A wire with two sharp bends

A hard-walled strip of width 1 has mitred corners. Its centre line comes from infinity, turns 60° left at A, runs 2, turns 60° left at B, and goes on for ever. Bound the eigenvalues λₙ of −∇² below the continuum's edge π².

Bounds are rounded outwards (lower ones down, upper ones up). Gaps and binding energies come from the printed numbers.

Let the two leads start 1/4 beyond the first and last inner corners. Cut each lead off. A hard wall at the cut raises the levels. A Robin wall with the coefficient κ = √(t − ε), where t is that lead's threshold, can only lower any level that lies below the energy ε. With ε at the edge, finite elements (Lehmann–Goerisch from below, Ritz from above) bracket the count:

lead kept, in widths | Robin levels ≥ | hard levels ≤ | count | time
0 | 9.256, 10.20 | 10.76 | 0 to 1 | 0.2 s
1/2 | 9.414, 10.07 | 10.05 | 0 to 1 | 0.2 s
3/2 | 9.528, 9.976 | 9.694, 10.55 | 1 | 0.3 s

Putting ε at the level gives the lower bound below, and trial tails that decay at the rate κ give the upper one. Binding is the edge minus the upper bound.

n | κ | lower | upper | binding/edge | gap/binding
1 | 0.5285 | 9.58977 | 9.59010 | 2.83% | 0.12%

So exactly one level lies below the edge. By the same method, a lone bend has its lowest level in [9.7195, 9.7199] at 60°. So by the upper bounds λ₁ binds 1.87 times as strongly as the sharpest bend alone. The table gives the trial probabilities (uncertified).

n | AB | both ends
1 | 46.1% | 53.9%